Hydrogen in a hard sphere with an axial octupole and a magnetic field

In atomic units and without spin, H = ½(p + A)² − 1/r + 0.001(2z³ − 3x²z − 3y²z), with A = 0.05(−y, x, 0), in the continuum ball r < 6, with ψ = 0 at its wall. Enclose E, the lowest level with L_z = −2. Levels are counted within that sector.

Bounds are rounded outwards (lower ones and floors down, upper ones up). Gaps come from the printed numbers.

Split off U = 0.001(2z³ − 3x²z − 3y²z) + 0.00125(x² + y²), which is at least −0.432 in the ball. The rest, including 0.05L_z, separates, and local energies bound its first levels:
level | orbital | at least | with U = −0.432
1 | 3d | 0.0803 | −0.3517
2 | 4f | 0.3215 | −0.1105
3 | 5g | 0.5875 | 0.1555
4 | 4d | 0.7020 | 0.2700
5 | 6h | 0.8829 | 0.4509

Try f = r²(6 − r)Y(2, −2), where Y(ℓ, m) are normalized spherical harmonics with Condon–Shortley signs.
  (2z³ − 3x²z − 3y²z)Y(2, −2) = r³[−(4√7/21)Y(3, −2) + (10√77/231)Y(5, −2)], and ⟨r³⟩ = 4536/55.
  (x² + y²)Y(2, −2) = r²[(6/7)Y(2, −2) − (2√3/21)Y(4, −2)], and ⟨r²⟩ = 1008/55.
With ⟨½p²⟩ = 1/2 and ⟨1/r⟩ = 1/4, E ≤ 0.5 − 0.25 − 0.1 + 27/1375 ≤ 0.1697, and the variance is 0.1280. Temple's bound E ≥ ⟨H⟩ − variance/(ρ − ⟨H⟩) needs a floor ρ under level 2 but above ⟨H⟩, and −0.1105 is too low.

To raise it, replace U by sU − 0.432(1 − s), so that every level rises with s. A floor ρ for one level then stays valid at larger s. There, each negative root of (H − ρ)v = μ(H − ρ)²v in a basis gives a floor ρ + 1/μ for one of the levels below (Lehmann). With 105 polynomials, and each s chosen beforehand from their Ritz values:
s | floor used | new floors, from level 1 | seconds, given the matrices
0.35 | 0.4509 for level 5 | −0.1958, 0.0456, 0.3112, 0.4257 | 0.005
0.55 | 0.4257 for level 4 | −0.1073, 0.1350, 0.4000 | 0.005
1 | 0.4000 for level 3 | 0.0904, 0.3361 | 0.004
With ρ = 0.3361 as the floor for level 2, the single function f gives about 0.16964 − 0.1280/0.1665, so E ≥ −0.60. Four orthogonal functions, each normalized, do better:
function | row of H | row of H² | coefficient
r²(6 − r)Y(2, −2) | 0.1696, 0.2484, −0.0448, −0.0133 | 0.15679, 0.57244, −0.04165, −0.05593 | 50
r²(6 − r)(r − 21/5)Y(2, −2) | 0.2484, 0.9505, −0.0278, −0.0386 | 0.57244, 2.32055, −0.07540, −0.15266 | −12
r³(6 − r)Y(3, −2) | −0.0448, −0.0278, 0.4520, 0.3665 | −0.04165, −0.07540, 0.52824, 1.48516 | 15
r³(6 − r)(r − 9/2)Y(3, −2) | −0.0133, −0.0386, 0.3665, 1.5099 | −0.05593, −0.15266, 1.48516, 5.57808 | −4
That mixture has ⟨H⟩ ≈ 289.0928/2885 ≈ 0.1002, ⟨H²⟩ ≈ 41.47592/2885 ≈ 0.01438 and variance 0.00434, so 0.081 ≤ E ≤ 0.101.

Lehmann's lower bound is Temple's for the best mixture. Here it and Ritz's upper bound use polynomials in r, x, y and z that vanish at the wall, and Δ ≈ 0.246 is the distance to level 2.
degree | functions | Lehmann from 0.3361 | Ritz | gap/Δ | seconds, given the matrices
3 | 1 | −0.60 | 0.17 | 3.1 | 0.003
4 | 3 | 0.079 | 0.094 | 0.061 | 0.003
5 | 6 | 0.0883 | 0.0913 | 0.012 | 0.003
6 | 10 | 0.0889 | 0.0907 | 0.0073 | 0.003
7 | 15 | 0.090319 | 0.090418 | 4.0e-4 | 0.003
9 | 28 | 0.0903989 | 0.0904074 | 3.5e-5 | 0.004
11 | 45 | 0.090406774 | 0.090406807 | 1.3e-7 | 0.004
The first floor, −0.1105, is below E itself.

The best function has ⟨2z³ − 3x²z − 3y²z⟩ ≈ −10.4 (f has 0) and ⟨x² + y²⟩ ≈ 12.2 (f has 15.7), and its largest weights are 0.9817 on Y(2, −2), 0.0172 on Y(3, −2), 9.8e-4 on Y(5, −2), 8.1e-5 on Y(4, −2) and 1.8e-5 on Y(6, −2) (uncertified).

Scaling the applied fields:
factor | steps in s | level 2's floor before | after | lower | upper
0.1 | 1 | 0.3683 | 0.4116 | 0.170441 | 0.170442
0.3 | 1 | 0.2619 | 0.3928 | 0.151242 | 0.151243
0.7 | 2 | 0.0491 | 0.3587 | 0.115260 | 0.115261
1 | 3 | −0.1105 | 0.3361 | 0.090406 | 0.090407
1.3 | 4 | −0.2701 | 0.3160 | 0.067409 | 0.067410